A quantum dot of 13 unit cubes in three layers

Layer 1:
· · A ·
B C D E
F G · ·

Layer 2:
· · · ·
H · I ·
J K L ·

Layer 3:
· · · ·
· · · ·
M · · ·

Layers are stacked along z, with x to the right and y up the page. Bound the lowest eigenvalue λ of the continuum −∇² in the union of A to M, with ψ = 0 on its surface. Is the seven-point finite-difference eigenvalue a bound here?

Bounds are rounded outwards (lower ones down, upper ones up). Gaps come from the printed bounds.

Enlarging the dot lowers λ, so the enclosing 4×3×3 box gives λ ≥ π²(1/16 + 1/9 + 1/9) ≥ 2.810. The ball of the same volume 13, with a radius just under 1.4587, lies lower too (Faber–Krahn), so λ ≥ π²/1.4587² ≥ 4.638. Along a wall-to-wall chord of length ℓ, the kinetic energy is at least π²/ℓ² per unit probability. Summed over the axis-parallel chords through a point, 1/ℓ² is 1/9 + 1/9 + 1/4 = 17/36 in J; 1/16 + 1/4 + 1/4 = 9/16 in B and D; 1/9 + 1/4 + 1/4 = 11/18 in F; 1/4 + 1/4 + 1/4 = 3/4 in G; 1/16 + 1/4 + 1 = 21/16 in C; 1/9 + 1/4 + 1 = 49/36 in K and L; and no less in A, E, H, I and M. So λ ≥ 17π²/36 ≥ 4.660.

A plane section, which costs at least its own lowest level (certified separately), can replace two of the chords. Each cube then pays for its section and for the chord normal to it.

normal | sections and their lower bounds | a cheapest cube | λ ≥
x | BFHJM 4.69; ADIL 8.58; CGK 9.58; E 19.73 | B: 4.69 + π²/16 | 5.30
y | FGJKLM 4.47; BCDEHI 7.99; A 19.73 | F: 4.47 + π²/4 | 6.93
z | ABCDEFG 4.65; HIJKL 8.98; M 19.73 | F: 4.65 + π²/9 | 5.74

The inscribed 2×2×1 box BCFG gives λ ≤ 3π²/2 ≤ 14.81. A better trial state mixes the normalized ground states of four boxes, each extended by zero: u₁ on BCFG (2×2×1, level 14.81), u₂ on BFHJ (1×2×2, level 14.81), u₃ on FGJK (2×1×2, level 14.81) and u₄ on FJM (1×1×3, level 20.84). Where they overlap, (∫uᵢuⱼ, ∫∇uᵢ·∇uⱼ) is (0.360, 2.67) for u₁u₂, u₁u₃ and u₂u₃; (0.130, 0.778) for u₁u₄; (0.487, 6.53) for u₂u₄ and u₃u₄. These are rounded to the safe side, and ψ = 10u₁ + 10u₂ + 10u₃ − u₄ has ∫ψ² ≥ 494.92 and ∫|∇ψ|² ≤ 5789.08, so λ ≤ 11.70.

Hersch's method gives each shared face its own number p, and adds p∫ψ² over that face to the energy on one side and −p∫ψ² on the other, which changes nothing in total. Each cube then separates into intervals with these Robin coefficients at their ends (∞ at walls), and λ is at least the lowest cube's level. The table gives each interval's two coefficients and its ground state, with rounded constants and coordinates measured within the cube, and adds up the exact levels, each rounded down.

cube | x ends: ground state | y | z | level ≥
A | (∞, ∞): sin(πx) | (−3.2, ∞): sinh(3.19(1−y)) | (∞, ∞): sin(πz) | 9.86 − 10.18 + 9.86 = 9.54
B | (∞, 0.9): sin(1.99x) | (−0.4, ∞): sin(1.26(1−y)) | (∞, 0.9): sin(1.99z) | 3.97 + 1.59 + 3.97 = 9.53
C | (−0.9, 1.3): sinh(0.826(1−x) + 0.75) | (−0.9, ∞): sin(0.542(1−y)) | (∞, ∞): sin(πz) | −0.69 + 0.29 + 9.86 = 9.46
D | (−1.3, 3.2): sinh(1.20(1−x) + 0.39) | (∞, 3.2): sin(2.48y) | (∞, 1.5): sin(2.17z) | −1.44 + 6.15 + 4.72 = 9.43
E | (−3.2, ∞): sinh(3.19(1−x)) | (∞, ∞): sin(πy) | (∞, ∞): sin(πz) | −10.18 + 9.86 + 9.86 = 9.54
F | (∞, 0.3): sin(1.74x) | (∞, 0.4): sin(1.79y) | (∞, 0.4): sin(1.79z) | 3.03 + 3.20 + 3.20 = 9.43
G | (−0.3, ∞): sin(1.35(1−x)) | (∞, 0.9): sin(1.99y) | (∞, 0.7): sin(1.92z) | 1.82 + 3.97 + 3.68 = 9.47
H | (∞, ∞): sin(πx) | (−1.2, ∞): sinh(0.790(1−y)) | (−0.9, ∞): sin(0.542(1−z)) | 9.86 − 0.63 + 0.29 = 9.52
I | (∞, ∞): sin(πx) | (−0.5, ∞): sin(1.17(1−y)) | (−1.5, ∞): sinh(1.29(1−z)) | 9.86 + 1.35 − 1.66 = 9.55
J | (∞, 1.2): sin(2.09x) | (∞, 1.2): sin(2.09y) | (−0.4, 3.2): sin(0.875(1−z) + 0.27) | 4.37 + 4.37 + 0.76 = 9.50
K | (−1.2, 2): sinh(1.13(1−x) + 0.64) | (∞, ∞): sin(πy) | (−0.7, ∞): sin(0.921(1−z)) | −1.29 + 9.86 + 0.84 = 9.41
L | (−2, ∞): sinh(1.92(1−x)) | (∞, 0.5): sin(1.84y) | (∞, ∞): sin(πz) | −3.67 + 3.37 + 9.86 = 9.56
M | (∞, ∞): sin(πx) | (∞, ∞): sin(πy) | (−3.2, ∞): sinh(3.19(1−z)) | 9.86 + 9.86 − 10.18 = 9.54

Hence λ ≥ 9.41, set by K, which beats the planes' 6.93. Subdividing tightens this. Each row below uses the optimal p on its grid for the lower bound, and Rayleigh–Ritz with piecewise triquadratic functions for the upper one. Graded parts grow as 1:3:5 from both ends.

parts per side | numbers p | functions | lower | upper | gap/upper | time
1 | 16 | 32 | 9.49 | 10.77 | 12% | 10 ms
2 equal | 220 | 504 | 9.76 | 10.51 | 7.1% | 50 ms
4 equal | 2128 | 5264 | 10.06 | 10.43 | 3.5% | 0.5 s
4 graded | 2128 | 5264 | 10.16 | 10.40 | 2.3% | 0.4 s
6 graded | 7596 | 19272 | 10.26 | 10.39 | 1.3% | 3.1 s

On a box, the seven-point Laplacian always underestimates λ. On this region it gives, in floating point:

spacing | inner points | eigenvalue | verdict
1/2 | 32 | 10.43 | too high
1/3 | 174 | 10.60 | too high
1/4 | 504 | 10.60 | too high
1/6 | 2040 | 10.54 | too high
1/8 | 5264 | 10.51 | too high

So it is not a lower bound here.